A one-dimensional cluster ABC with contact forces

The real line holds one particle A of mass 1, one particle B of mass 2 and one particle C of mass 3. H = Σpᵢ²/2mᵢ + Σgᵢⱼδ(xᵢ − xⱼ) over three pairs (ħ = 1), where g(AB) = −3, g(AC) = 1 and g(BC) = −1. Is ABC stable, and where is the bottom E of its spectrum?

Decimal bounds, including those on the margin of stability, are rounded outwards (lower ones down, upper ones up). Percentages come from the printed bounds.

A pair of reduced mass μ has the cusp exp(−κ|x|), with κ = −μg: κ(AB) = 3 × 2/3 = 2, κ(AC) = −1 × 3/4 = −3/4 and κ(BC) = 1 × 6/5 = 6/5. So AB is bound at −½ × 2 × 3 = −3 and BC is bound at −½ × 6/5 × 1 = −3/5.

Hall–Post: the internal kinetic energy is the sum of the pairs' relative ones with weights (mᵢ + mⱼ)/6, and each weight divides that pair's energy. Dropping the AC repulsion leaves E ≥ −3/(1/2) − (3/5)/(5/6) = −168/25 = −6.7200.

Barta: E is at least the least Hψ/ψ of any positive ψ. The product ψ of the three cusps cancels every δ, and decays in each gap at the rate a = Σκ of the pairs spanning it. With vᵢ = −∂ᵢ ln ψ/mᵢ, the three orderings up to reflection have
ordering | a | v | Hψ/ψ = −Σ½mv² | probability
ABC | 5/4, 9/20 | −5/4, 2/5, 3/20 | −25/32 − 4/25 − 27/800 = −39/40 | 32/49
ACB | 5/4, 16/5 | −5/4, −13/20, 8/5 | −25/32 − 507/800 − 64/25 = −159/40 | 9/98
BAC | 16/5, 9/20 | −8/5, 11/4, 3/20 | −64/25 − 121/32 − 27/800 = −51/8 | 25/98
The least value, in BAC, proves E ≥ −51/8 = −6.3750. The probabilities go as 1/Πa, and averaging gives E ≤ −5151/1960 ≤ −2.6280.

The v need not be a gradient. Squaring ∂ᵢ + mᵢvᵢ proves E ≥ −max Σ½mv² whenever the separation speeds of two neighbours, before and after their exchange, add up to at least −2g: 6 for AB, −2 for AC and 2 for BC. The optimum rounds to this, with v reversed and negated in mirror images.
ordering | v | Σ½mv²
ABC | −2.31, 0.59, 0.37 | 3.2215
ACB | −0.66, −0.76, 1.46 | 3.2158
BAC | −1.12, 1.98, 0.08 | 3.2242
In BAC, for instance, BA has 3.1 + 2.9 = 6 with ABC and AC has −1.9 − 0.1 = −2 with BCA. Hence E ≥ −3.2242.

For an upper bound, let the rate in a gap depend freely on the two groups that it separates: a = 1.9 for A–BC, 2.4 for B–AC and 0.32 for C–AB.
ordering | probability, rounded to sum to 1 | v | Σ½mv² | contacts Σga
ABC | 0.5195 | −1.9, 0.79, 8/75 | 2.446 | −5.7 − 0.32 = −6.02
ACB | 0.0693 | −1.9, −1/6, 1.2 | 3.287 | 1.9 − 2.4 = −0.5
BAC | 0.4112 | −1.2, 2.08, 8/75 | 3.620 | −7.2 + 0.32 = −6.88
The unrounded entries give E ≤ −3.0041, and sums of 3, 8 and 24 such functions give −3.0278, −3.0626 and −3.0650 (0.56 s).

Against E ≤ −3.0650, relative gaps are 119% for Hall–Post, 108% for Barta and 5.1% for the unrounded v, whose bound is −3.2218 (7 ms). Dropping the AC repulsion lowers that to −3.717. Uncertified, the optimum's multipliers (and the trial state) give probability 0.414 (0.488) to ABC, 0.428 (0.410) to BAC and 0.158 (0.102) to ACB, while ⟨δ⟩ is 1.91 (1.96) for AB, 0.21 (0.31) for AC and 0.93 (0.56) for BC.

Thresholds are −3 for C + AB, −3/5 for A + BC and 0 for B + AC. So ABC is stable, by at least 0.0650 and at most 0.2218, against C + AB.